Is there a gap in a qutrit chain with the moves 01 ↔ 10, 11 ↔ 20 and 12 ↔ 21?

Each site of an infinite chain has the states |0⟩, |1⟩, |2⟩, and H = Σhᵢ, where hᵢ acts on 2 consecutive sites as 3P₁ + P₂ + 2P₃ + P₄, with orthogonal projectors on
P₁: 2|01⟩ − 3|10⟩
P₂: |11⟩ − 2|20⟩
P₃: 2|12⟩ − |21⟩
P₄: |02⟩
Bound Δ, the infimum of the positive spectrum over all finite defects and domain walls between zero-energy states.

All bounds are rounded outwards (lower ones down, upper ones up). The percentage width comes from the printed bounds, as does the percentage after “at least”, which is rounded down.

The moves conserve the count N(1) + 2N(2). Up to period 3, the repeating patterns on which no term acts are 0 and 2.

Upper bounds. H maps a finite defect in such patterns only to other shapes and positions of it, and any positive level among these is at least Δ (z is the Bloch phase per step, tried at ±1). A search of hundreds of defects for low levels gave these examples:
- …000 222… cannot move. On it H = 1.
- …222 1 222… only hops, in steps of 1. On it 5H = 10 − 4z − 4z⁻¹. At z = 1 this is 2/5.
- …000 1 000… only hops, in steps of 1. On it 13H = 39 − 18z − 18z⁻¹. At z = 1 this is 3/13.

On 3 sites, h₁+h₂ splits the strings on which it acts into connected classes:
001 010 100: [[12,−18,0], [−18,39,−18], [0,−18,27]]/13, eigenvalues 0, 21/13, 57/13
002 (and 1 more with this spectrum): 1
011 020 101 110 200: [[73,−26,−90,0,0], [−26,117,0,0,0], [−90,0,195,−90,0], [0,0,−90,148,−26], [0,0,0,−26,52]]/65, eigenvalues 0.0620, 0.717, 1.67, 2.08, …
012 021 102: [[164,−52,−90], [−52,91,0], [−90,0,200]]/65, characteristic polynomial 65x³ − 455x² + 848x − 404, eigenvalues 0.738, 1.96, 4.30
111 120 201 210: [[26,−26,−26,0], [−26,156,0,−52], [−26,0,112,−90], [0,−52,−90,161]]/65, characteristic polynomial 1625x⁴ − 11375x³ + 22930x² − 12680x + 384, eigenvalues 0.0321, 0.844, 2.25, 3.87
112 121 202 211 220: [[9,−4,−2,0,0], [−4,10,0,−4,0], [−2,0,9,0,0], [0,−4,0,3,−2], [0,0,0,−2,4]]/5, characteristic polynomial 625x⁵ − 4375x⁴ + 10725x³ − 10925x² + 3926x − 16, eigenvalues 0.00412, 0.866, 1.27, 1.93, …
122 212 221: [[8,−4,0], [−4,10,−4], [0,−4,2]]/5, eigenvalues 0, 6/5, 14/5

Lower bounds. Let εₘ be the least nonzero level of m consecutive terms with open ends. Terms more than 1 apart commute, so their products are ≥ 0, and ‖h‖ ≤ 3. Squaring the block and adding its translates, as Knabe did, then gives Δ ≥ (mεₘ − 3)/(m − 1), which no length below makes positive. More flexibly, a semidefinite program makes Σᵢⱼhᵢhⱼ/(m − |i − j|) − γΣhᵢ/m + Y⊗1 − 1⊗Y ≥ 0 on the block, where Y acts on the excited states of m − 1 terms, within each class of strings that they connect. Over all translates Y cancels and only distant products are missing, so H² ≥ γH and Δ ≥ γ.
m | largest matrix | εₘ ≥ | in the class of | unknowns in Y | γ | seconds
2 | 5 | 0.00412 | 112 | 4 | fails (≈ −1.1) | 0.03
3 | 12 | 0.00417 | 1122 | 54 | 0.230769 | 0.08
4 | 30 | 0.00414 | 11222 | – | not run | 0.02
5 | 76 | 0.00413 | 112222 | – | not run | 0.05
6 | 196 | 0.00412 | 1122222 | – | not run | 0.2

What mattered at m = 3. Each version of that inequality is limited by a worst block state (uncertified), whose products at distance 0, 1, … add up to about the best γ, in units of its energy. With Y = 0 it has 6, 51, 43% of its energy on successive terms, whereas Y forces equal shares.
version | % of its energy in the leading parts of h | products by distance | γ
Y = 0 | P₂: 50, P₃: 34, P₁: 11, P₄: 5 | 1.562, −2.294, 0.092 | none
no products beyond distance 1 | P₁: 62, P₂: 25, P₃: 11, P₄: 2 | 2.348, −2.180 | 0.168
full | P₁: 100 | 3.000, −2.769, ≈0 | 0.230769

So 0.230769 ≤ Δ ≤ 3/13, a width of under 0.001% of the upper bound. The level ε₆ ≤ 0.00413, with ≈0, ≈0, <1, 3, 52, 45% of its energy on successive terms, lies at least 98% below Δ: the ends put it inside the bulk gap.